An electron in a nanocrystal of tetrahedral symmetry with 20 facets

In nm, the crystal is cut out by x + y − z ≤ 10, x + y + z ≤ 9 and 2x + y + z ≤ 14, with their images under permutations of x, y and z and changes of two signs. Bound the lowest eigenvalue λ of the continuum −∇² with hard walls, and the confinement energy 38.1λ/m meV for an effective mass of m = 0.067 electron masses.

Bounds are rounded outwards (lower ones down, upper ones up). Gaps, percentages and energies in meV come from the printed bounds.

facet | copies | corners | area | distance from (0, 0, 0) | copies×area/distance
x + y − z = 10 | 4 | (5, 1/2, −9/2), (9/2, 1/2, −5), (3/2, 3/2, −7), (1/2, 9/2, −5), (1/2, 5, −9/2), (3/2, 7, −3/2), (9/2, 5, −1/2), (5, 9/2, −1/2), (7, 3/2, −3/2) | 193√3/8 | 10√3/3 | 579/20
x + y + z = 9 | 4 | (5, 9/2, −1/2), (9/2, 5, −1/2), (−1/2, 5, 9/2), (−1/2, 9/2, 5), (9/2, −1/2, 5), (5, −1/2, 9/2) | 141√3/8 | 3√3 | 47/2
2x + y + z = 14 | 12 | (7, 3/2, −3/2), (5, 9/2, −1/2), (5, −1/2, 9/2), (7, −3/2, 3/2) | 8√6 | 7√6/3 | 288/7

The volume is 965/3 + 423/2 + 448 = 5887/6, and a ball of that volume has a lower level (Faber–Krahn), so λ ≥ 0.2597. A trial state that is constant on scaled copies of the surface gives λ ≤ π²Σ(area/distance)/(3×volume) ≈ π²×93.593/(3×981.17), at most 0.3139.

The section at height z or −z has the area S = 130 − 2z² for 0 ≤ z ≤ 1/2, 129 + 6z − 10z² for 1/2 ≤ z ≤ 3/2, 153 − 26z + 2z²/3 for 3/2 ≤ z ≤ 9/2, 180 − 38z + 2z² for 9/2 ≤ z ≤ 5 and 280 − 68z + 4z² for 5 ≤ z ≤ 7. By Faber–Krahn in the plane it costs at least V = (2.4048255…)²π/S, so the lowest level of −f″ + Vf is a lower bound. With each slab's least V, integrate −f″ + Vf = 0.236f downwards from f(7) = 0:

down to z | largest S | V ≥ | −f′/f
6.8 | 2.560 | 7.09 | 5.45
6.4 | 8.640 | 2.10 | 2.05
6 | 16.00 | 1.13 | 1.34
5.6 | 24.64 | 0.737 | 1.01
5.2 | 34.56 | 0.525 | 0.804
4.8 | 43.68 | 0.415 | 0.663
4.4 | 51.51 | 0.352 | 0.561
4 | 59.67 | 0.304 | 0.481
3.6 | 68.04 | 0.267 | 0.414
3.2 | 76.63 | 0.237 | 0.355
2.8 | 85.43 | 0.212 | 0.303
2.4 | 94.44 | 0.192 | 0.254
2 | 103.7 | 0.175 | 0.208
1.6 | 113.1 | 0.160 | 0.164
1.2 | 121.8 | 0.149 | 0.121
0.8 | 127.4 | 0.142 | 0.080
0.4 | 129.7 | 0.140 | 0.040
0 | 130.0 | 0.139 | 0.00068

With no node and f still growing at the middle, λ ≥ 0.236. Among states even under x ↔ y and x ↔ −y, Liu's Crouzeix–Raviart bound (14270 faces) puts the first two levels above 0.254 and 0.478. Given the second, Lehmann–Goerisch turns each Ritz upper bound into a lower one, here with polynomials on 114 tetrahedra:

degree | functions | lower | upper | gap/upper | time
2 | 133 | 0.268 | 0.281 | 4.6% | 30 ms
3 | 468 | 0.27499 | 0.27535 | 0.13% | 60 ms
4 | 1134 | 0.275160 | 0.275242 | 0.030% | 0.1 s
6 | 3915 | 0.275205 | 0.275216 | 0.0040% | 0.6 s

With 0.275205 ≤ λ ≤ 0.275216, the energy is 156.497 to 156.504 meV, of which Faber–Krahn proves 94% and the slices 86%. The lowest level that is odd under x ↔ y lies in [0.55554, 0.55594], by the same method, so it is 159.40 to 159.65 meV higher.